A particle in a polyiamond of 21 triangles

·· ▼A ▲B ·· ▲C ·· ▲D ··
·· ·· ▼E ▲F ▼G ▲H ▼I ··
▲J ▼K ▲L ▼M ·· ▼N ▲O ▼P
·· ▲Q ▼R ·· ·· ·· ▼S ··
▲T ▼U ·· ·· ·· ·· ·· ··

These equilateral triangles of side 1 are joined along their common edges. Bound the lowest eigenvalue λ₁ of the continuum −∇² with hard walls. How much must be known about the higher levels?

Bounds are rounded outwards (lower ones down, upper ones up), and the tabulated levels μ are rounded down and Ritz values up. Gaps come from the printed bounds.

The area is 21√3/4, so Faber–Krahn gives λ₁ ≥ 1.998. Along the three lattice directions, chord lengths ℓ are at most (5, 3, 3) in F and G; (5, 3, 2) in M; (3, 3, 2) in H. Each chord costs at least π²/ℓ², |∇ψ|² is 2/3 of the three squared derivatives' sum, and no triangle, listed or not, has a smaller Σ1/ℓ² than the first, so λ₁ ≥ (2π²/3)(1/25 + 1/9 + 1/9) ≥ 1.725.

Crouzeix–Raviart functions are linear on each triangle and match only at edge midpoints. Their lowest level μ obeys μu = 16u − 4s, where s sums u over the other edges of an edge's two triangles. By Collatz–Wielandt, the largest s/u for any positive u on the 20 inner edges bounds μ from below:

edge | u | s | s/u ≤
AB | 3 | 7 | 2.334
BE | 7 | 3 + 18 = 21 | 3.000
CG | 19 | 28 + 28 = 56 | 2.948
DI | 6 | 18 | 3.000
EF | 18 | 7 + 28 + 19 = 54 | 3.000
FG | 28 | 19 + 18 + 19 + 28 = 84 | 3.000
FM | 19 | 18 + 28 + 11 = 57 | 3.000
GH | 28 | 19 + 28 + 18 + 19 = 84 | 3.000
HI | 18 | 6 + 28 + 19 = 53 | 2.945
HN | 19 | 28 + 18 + 10 = 56 | 2.948
JK | 3 | 7 | 2.334
KL | 7 | 3 + 11 + 7 = 21 | 3.000
LM | 11 | 19 + 7 + 7 = 33 | 3.000
LR | 7 | 7 + 11 + 3 = 21 | 3.000
NO | 10 | 19 + 5 + 5 = 29 | 2.900
OP | 5 | 10 + 5 = 15 | 3.000
OS | 5 | 10 + 5 = 15 | 3.000
QR | 3 | 7 + 2 = 9 | 3.000
QU | 2 | 3 + 1 = 4 | 2.000
TU | 1 | 2 | 2.000

So μ ≥ 16 − 4×3 = 4, from BE, DI, EF, FG, FM, GH, KL, LM, LR, OP, OS and QR. Liu's bound 1/λ₁ ≤ 1/μ + (0.1893h)² allows for what such functions miss on triangles of side h. With h = 1 it gives λ₁ ≥ 3.498. From above, take a continuous piecewise linear ψ with these values on the lattice with h = 1/2, where dots lie on the wall:

     ·   ·   ·       ·       ·
       ·   2   ·   ·   ·   ·   ·
         ·   5   ·  13   ·   4   ·
           ·  13  20  20  12   ·
     ·   ·   ·  14   ·  13   ·   ·   ·
   ·   2   5   8   ·   ·   7   3   ·
 ·   ·   ·   5   ·       ·   3   ·
       ·   2   ·           ·   ·
     ·   1   ·               ·
   ·   0   ·
 ·   ·   ·

With Σψ² = 1882 and Σψψ′ = 2802 over neighbouring pairs, λ₁ ≤ 32(5646 − 2802)/(5646 + 2802) ≤ 10.78. On finer meshes, the same two methods give:

h | edges | μ | lower | upper | gap/upper | time
1/2 | 103 | 5.847 | 5.55 | 10.77 | 48% | 10 ms
1/4 | 458 | 6.765 | 6.664 | 8.499 | 22% | 10 ms
1/8 | 1924 | 7.1788 | 7.150 | 7.864 | 9.1% | 30 ms
1/16 | 7880 | 7.3577 | 7.350 | 7.641 | 3.8% | 0.4 s (also bounding λ₂ to λ₅)

The finest mesh also proves λ₂ ≥ ρ = 9.62. For a normalized trial state u of energy Λ < ρ and a field σ with div σ = −Λu, let η² = ∫|σ − ∇u|². Lehmann–Goerisch gives 1/λ₁ ≤ 1/Λ + ρη²/(Λ²(ρ − Λ)).

degree | triangles | η² | lower | upper Λ | gap/upper | time
2 | 84 | 0.56 | 5.65 | 7.88 | 28% | 20 ms
4 | 84 | 0.145 | 6.95 | 7.59 | 8.4% | 20 ms
2 | 220, graded | 0.086 | 7.18 | 7.57 | 5.2% | 20 ms
4 | 356, graded | 0.00069 | 7.4905 | 7.49372 | 0.043% | 70 ms

Keep degree 4 without grading, whose lowest Ritz values are 7.582, 9.825, 11.33 and 13.33. With n states, ρ must bound level n + 1 and exceed the n-th of these.

n | source of ρ | ρ | λ₁ ≥ | gap/7.582
1 | two equal discs (Krahn–Szegő) | 3.99 | no bound | –
1 | h = 1/2 | 7.58 | no bound | –
1 | h = 1/4 | 8.90 | 6.71 | 12%
1 | h = 1/16 | 9.62 | 6.95 | 8.3%
2 | h = 1/16 | 11.1 | 7.15 | 5.7%
4 | h = 1/16 | 15.6 | 7.30 | 3.7%